Electrons at fillings 2/11, 2/7 and 1/2 of a Landau level that is 75% n = 1 and 25% n = 0, with softened Coulomb repulsion

Spin-polarized electrons on the infinite plane are confined to a Landau level that is 75% n = 1 and 25% n = 0, with ν particles per flux quantum. Lengths are in magnetic lengths ℓ, and energies in e²/ℓ. The Coulomb law is softened over a length 2. The pair potential is v(r) = 1/√(r² + 4), with transform v̂(k) = 2π exp(−2k)/k. The level's form factor is F = 1 − (3/8)x, with x = k². We bound ε, the least interaction energy per particle less the uniform mean field, in this projected model.

Bounds are rounded outwards: lower ones and their terms down, and upper ones (the trial states' energies) up. Gaps and percentages come from the printed numbers.

The guiding centres Rⱼ have a structure factor s = ⟨|Σⱼ exp(ik·Rⱼ)|²⟩/N ≥ 0, averaged over angles and without the mean density's peak. Write x = k² and [f] = ∫s f exp(−x/2) dx. A particle has on average aₘ = 2ν − 2(−1)ᵐ + [Lₘ] ≥ 0 partners of relative angular momentum m, with Laguerre's Lₘ(x). The statistics make aₘ = 0 for even m. With U = (1 − (3/8)x)² v̂/(4π), ε = ε₀ + [U]/2, where ε₀ = −½∫U exp(−x/2) dx = −0.17898, rounded down. Since s ≥ 0, any W ≤ U has [W] ≤ [U]. A certificate is a W whose moment the constraints bound from below. Interval arithmetic proves each inequality for all x > 0.

Those are the pair constraints. For three-fermion operators O, ⟨O†O + OO†⟩ ≥ 0 gives matrix conditions on the same unknowns. T2 is for a pair with odd m and a hole with angular momentum j about it, up to some m + j. Its diagonal is aₘ/4 + [ψ] ≥ 1, where ψ = 2(i!/(i + l)!) xˡ Lᵢ⁽ˡ⁾(x)² exp(−x/2), i = min(m, j) and l = |m − j|. T1 is for three particles, up to some total angular momentum, and starts with 3a₁ + a₃ ≥ 16 − 16/(3ν).

ν = 2/11.
W = 0.0422L₀ + 0.0274L₁ + 0.0169L₂ + 0.0097L₃ + 0.005L₄ + 0.0024L₅ + 0.0009L₆ + 0.0003L₇ = 0.1048 − 0.1298x + 0.1198x²/2 − 0.0822x³/6 + 0.041x⁴/24 − 0.0141x⁵/120 + 0.003x⁶/720 − 0.0003x⁷/5040 ≤ U

x | 0.5 | 1 | 1.4 | 2 | 4.7 | 7 | 10.7 | 15
U | 0.1135 | 0.0264 | 0.0089 | 0.0013 | 0.0018 | 0.0025 | 0.0020 | 0.0012
W | 0.0533 | 0.0228 | 0.0089 | −0.0010 | 0.0016 | 0.0003 | 0.0008 | −0.0537

So [W] = 0.0504 − 0.2096ν + 0.0274a₁ + 0.0097a₃ + 0.0024a₅ + 0.0003a₇, and ε ≥ −0.17898 + 0.00614 = −0.17284.

ν = 2/7.
W = 0.009901L₀ + 0.005504L₁ + 0.002815L₂ + 0.001116L₃ + 0.000258L₄ − 0.000065L₆ = 0.019529 − 0.015124x + 0.006736x²/2 − 0.000848x³/6 − 0.000717x⁴/24 + 0.00039x⁵/120 − 0.000065x⁶/720 ≤ U

x | 0.5 | 1 | 2.1 | 4 | 7.2 | 10 | 14.7
U | 0.1135 | 0.0264 | 0.0009 | 0.0011 | 0.0025 | 0.0021 | 0.0012
W | 0.0128 | 0.0076 | 0.0009 | −0.0008 | 0.0025 | −0.0003 | 0.0010

So [W] = 0.012578 − 0.039058ν + 0.005504a₁ + 0.001116a₃, and ε ≥ −0.17898 + 0.00070 = −0.17828.

ν = 1/2. No short certificate was found that gains much.

Upper bounds come from Hartree–Fock states. Uniform occupation gives νε₀, and each density wave adds its direct energy less its exchange.

State | ν = 2/11 | ν = 2/7 | ν = 1/2
uniform occupation | −0.0325 | −0.0511 | −0.0894
stripes | −0.1446 (period 6.1) | −0.1550 (period 5.5) | −0.1646 (period 5.1)
triangular Wigner crystal | −0.1640 | −0.1671 | −0.1676
triangular crystal of 2-particle bubbles | −0.1413 | −0.1604 | −0.1681
triangular crystal of 3-particle bubbles | – | −0.1448 | −0.1665

Optimized lower bounds follow, first from the pair constraints up to a given m, and last with one group of them left out.

Constraints | ν = 2/11 | ν = 2/7 | ν = 1/2 | Time
s ≥ 0 alone | −0.1790 | −0.1790 | −0.1790 | –
m ≤ 1 | −0.1789 | −0.1790 | −0.1790 | 0.03 s
m ≤ 3 | −0.1760 | −0.1785 | −0.1790 | 0.04 s
m ≤ 5 | −0.1735 | −0.1784 | −0.1790 | 0.05 s
m ≤ 7 | −0.1727 | −0.1783 | −0.1790 | 0.06 s
m ≤ 11 | −0.1726 | −0.1783 | −0.1789 | 0.1 s
m ≤ 15 | −0.1725 | −0.1782 | −0.1789 | 0.1 s
m ≤ 19 | −0.1725 | −0.1782 | −0.1789 | 0.1 s
pairs and T1 to 15 | −0.1725 | −0.1782 | −0.1782 | 0.2 s
pairs and T2 to 4 | −0.1725 | −0.1782 | −0.1789 | 0.1 s
pairs and T2 to 10 | −0.1724 | −0.1773 | −0.1782 | 0.4 s
pairs and T1 to 15 and T2 to 16 | −0.1722 | −0.1764 | −0.1775 | 1.4 s
m ≤ 19 without the statistics' zeros | −0.1725 | −0.1783 | −0.1790 | –
m ≤ 19 without aₘ ≥ 0 | −0.1788 | −0.1789 | −0.1789 | –

With gaps relative to the best trial state's gain over uniform occupation:
At ν = 2/11, −0.1722 ≤ ε ≤ −0.1640 (6.2%); T1 and T2 close 3.5% of the gap that pairs leave.
At ν = 2/7, −0.1764 ≤ ε ≤ −0.1671 (8.0%); T1 and T2 close 16% of the gap that pairs leave.
At ν = 1/2, −0.1775 ≤ ε ≤ −0.1681 (12%); T1 and T2 close 13% of the gap that pairs leave.

The first amplitudes at the relaxations' optima are uncertified, and 0 means under 0.0005. They're left out for ν = 1/2.

m | 1 | 3 | 5 | 7
pseudopotential Vₘ | 0.294 | 0.237 | 0.200 | 0.175
ν = 2/11: aₘ with pair constraints | 0 | 0 | 0 | 0
with T1 and T2 | 0 | 0 | 0 | 0.58
in the best trial state | 0.01 | 0.09 | 0.46 | 1.09
ν = 2/7: aₘ with pair constraints | 0 | 0 | 2.73 | 3.58
with T1 and T2 | 0 | 0.82 | 1.84 | 0.62
in the best trial state | 0.13 | 0.89 | 1.81 | 1.74